Three lower bounds compared for a well between two plateaus

(a) A particle on the line has H = −d²/dx² + V with V = 9 tanh⁴x + 20 tanh²x − (1/4) tanh x (ħ²/2m = 1). E₀ is its lowest energy. Bound E₀ by a solvable potential, by a factorization and by Temple's inequality.
(b) As in (a), with V = 9 tanh⁴x + 20 tanh²x − 9 tanh x.

Bounds are rounded outwards (lower ones down, upper ones up), and energy variances are rounded up. Gaps, percentages and ratios of misses come from the rounded numbers as printed.

(a) Put t = tanh x ∈ (−1, 1), so that t′ = 1 − t² and V = 9t⁴ + 20t² − t/4, which tends to 117/4 on the left and 115/4 on the right.

The Rosen–Morse potential V₀ = 775t²/36 − 5t/18 has levels eₙ = 775/36 − (25/6 − n)² − (25/1296)/(25/6 − n)² while 25/6 − n > √5/6, and a continuum from 85/4. Since
  V − V₀ + 3/40 = 9t⁴ − 55t²/36 + t/36 + 3/40 = (t + 3/10)²[9(t − 3/10)² + 1/2700] + (62/675)(t + 3/20)² ≥ 0
min–max gives E₀ ≥ 3749/900 − 3/40 = 7363/1800.

For real W(x), integrating ‖ψ′ + Wψ‖² by parts gives H = A†A + U, with A = d/dx + W and U = V + W′ − W². As A†A ≥ 0, E₀ ≥ inf U, and a number lies under U if the difference can be written with no negative term. With W = bt³ + at, U = −b²t⁶ + (−2ab − 3b + 9)t⁴ + (−a² − a + 3b + 20)t² − t/4 + a, and inf U is largest near a = 4.21 and b = 0.753. For W = 3t³/4 + 67t/16,
  W′ = −9t⁴/4 − 31t²/16 + 67/16 and W² = 9t⁶/16 + 201t⁴/32 + 4489t²/256
  U = −9t⁶/16 + 15t⁴/32 + 135t²/256 − t/4 + 67/16
  U − 83/20 = (5/12)(t − 3/10)² + t²(t + 1)(1 − t)(9t²/16 + 3/32) + 13t²/768 ≥ 0
so E₀ ≥ 83/20 = 4.15.

Let E₁ be the bottom of the rest of the spectrum. The Rosen–Morse potential V₀ = 99t²/4 has levels eₙ = 99/4 − (9/2 − n)² while 9/2 − n > 0, and a continuum from 99/4. Since
  V − V₀ + 7/8 = 9t⁴ − 19t²/4 − t/4 + 7/8 = 9(t² − 3/10)² + (13/20)(t − 5/26)² + 213/5200 ≥ 0
min–max gives E₁ ≥ 25/2 − 7/8 = 93/8. If E₁ ≥ ρ, then (H − E₀)(H − ρ) ≥ 0, so a state of mean energy η < ρ and variance σ² gives Temple's bounds η − σ²/(ρ − η) ≤ E₀ ≤ η.

For ψ = φ = (sech x)^(9/2), (H − 9/2)ψ = (9t⁴ − 19t²/4 − t/4)φ. Averaging over the normalized φ², (n + 9)⟨tⁿ⁺¹⟩ = n⟨tⁿ⁻¹⟩, so ⟨t⟩ = 0, ⟨t²⟩ = 1/10, ⟨t³⟩ = 0, ⟨t⁴⟩ = 1/40, ⟨t⁵⟩ = 0, ⟨t⁶⟩ = 1/112 and ⟨t⁸⟩ = 1/256. Then
  (ψ, (H − 9/2)ψ) = ⟨9t⁴ − 19t²/4 − t/4⟩ = 9/40 − 19/40 = −1/4
  ‖(H − 9/2)ψ‖² = ⟨81t⁸ − 171t⁶/2 − 9t⁵/2 + 361t⁴/16 + 19t³/8 + t²/16⟩ = 81/256 − 171/224 + 361/640 + 1/160 = 221/1792
so η = 9/2 − 1/4 = 17/4 and σ² = 221/1792 − (1/4)² = 109/1792. Thus E₀ ≥ 17/4 − (109/1792)/(93/8 − 17/4) = 56059/13216 > 4.2417.

So 4.2417 ≤ E₀ ≤ 4.2500, a gap of 0.20% of the zero-point energy (4.25). Numerically (uncertified) E₀ ≈ 4.24733. On the same scale the lower bounds 4.0905, 4.1500 and 4.2417 miss it by 3.7%, 2.3% and 0.13%, and the upper by 0.063%. Here Temple's inequality comes 0.09733/0.00563 ≈ 17 times closer than the factorization.

(b) Put t = tanh x ∈ (−1, 1), so that t′ = 1 − t² and V = 9t⁴ + 20t² − 9t, which tends to 38 on the left and 20 on the right.

The Rosen–Morse potential V₀ = 357t²/16 − 289t/32 has levels eₙ = 357/16 − (17/4 − n)² − (83521/4096)/(17/4 − n)² while 17/4 − n > 17/8, and a continuum from 425/32. Since
  V − V₀ + 3/16 = 9t⁴ − 37t²/16 + t/32 + 3/16 = (t + 3/8)²[9(t − 3/8)² + 241/3744] + (289/1872)(t − 15/272)² ≥ 0
min–max gives E₀ ≥ 799/256 − 3/16 = 751/256.

With W = kt³ + bt + a, U = −k²t⁶ + (−2bk − 3k + 9)t⁴ − 2akt³ + (−b² − b + 3k + 20)t² − (2ab + 9)t + b − a², and inf U is largest near a = −1.02, b = 4.26 and k = 0.610. For W = 3t³/5 + 17t/4 − 41/40,
  W′ = −9t⁴/5 − 49t²/20 + 17/4 and W² = 9t⁶/25 + 51t⁴/10 − 123t³/100 + 289t²/16 − 697t/80 + 1681/1600
  U = −9t⁶/25 + 21t⁴/10 + 123t³/100 − 41t²/80 − 23t/80 + 5119/1600
  U − 31/10 = (t − 1/3)²[(t + 2/3)²[(t + 1)(3/5 − 9t/25) + 61/50] + (13t/300 + 37/720)] + t²/8 + (491/129600 − t/3600) ≥ 0
so E₀ ≥ 31/10 = 3.1.

The Rosen–Morse potential V₀ = 99t²/4 − 9t has levels eₙ = 99/4 − (9/2 − n)² − (81/4)/(9/2 − n)² while 9/2 − n > 3√2/2, and a continuum from 63/4. Since
  V − V₀ + 2/3 = 9t⁴ − 19t²/4 + 2/3 = 9(t² − 19/72)² + 23/576 ≥ 0
min–max gives E₁ ≥ 1063/98 − 2/3 = 2993/294 > 10.

For ψ = φ = e^x·(sech x)^(9/2), (H − 7/2)ψ = (9t⁴ − 19t²/4)φ. Averaging over the normalized φ², (n + 9)⟨tⁿ⁺¹⟩ = n⟨tⁿ⁻¹⟩ + 2⟨tⁿ⟩, so ⟨t²⟩ = 13/90, ⟨t⁴⟩ = 17/360, ⟨t⁶⟩ = 1/48 and ⟨t⁸⟩ = 25/2304. Then
  (ψ, (H − 7/2)ψ) = ⟨9t⁴ − 19t²/4⟩ = 17/40 − 247/360 = −47/180
  ‖(H − 7/2)ψ‖² = ⟨81t⁸ − 171t⁶/2 + 361t⁴/16⟩ = 225/256 − 57/32 + 6137/5760 = 1879/11520
so η = 7/2 − 47/180 = 583/180 and σ² = 1879/11520 − (47/180)² < 0.095. Thus E₀ ≥ 583/180 − 0.095/(10 − 583/180) > 3.2248.

So 3.2248 ≤ E₀ ≤ 3.2389, a gap of 0.33% of the zero-point energy (4.23). Numerically (uncertified) E₀ ≈ 3.23416. On the same scale the lower bounds 2.9335, 3.1000 and 3.2248 miss it by 7.1%, 3.2% and 0.22%, and the upper by 0.11%. Here Temple's inequality comes 0.13416/0.00936 ≈ 14 times closer than the factorization.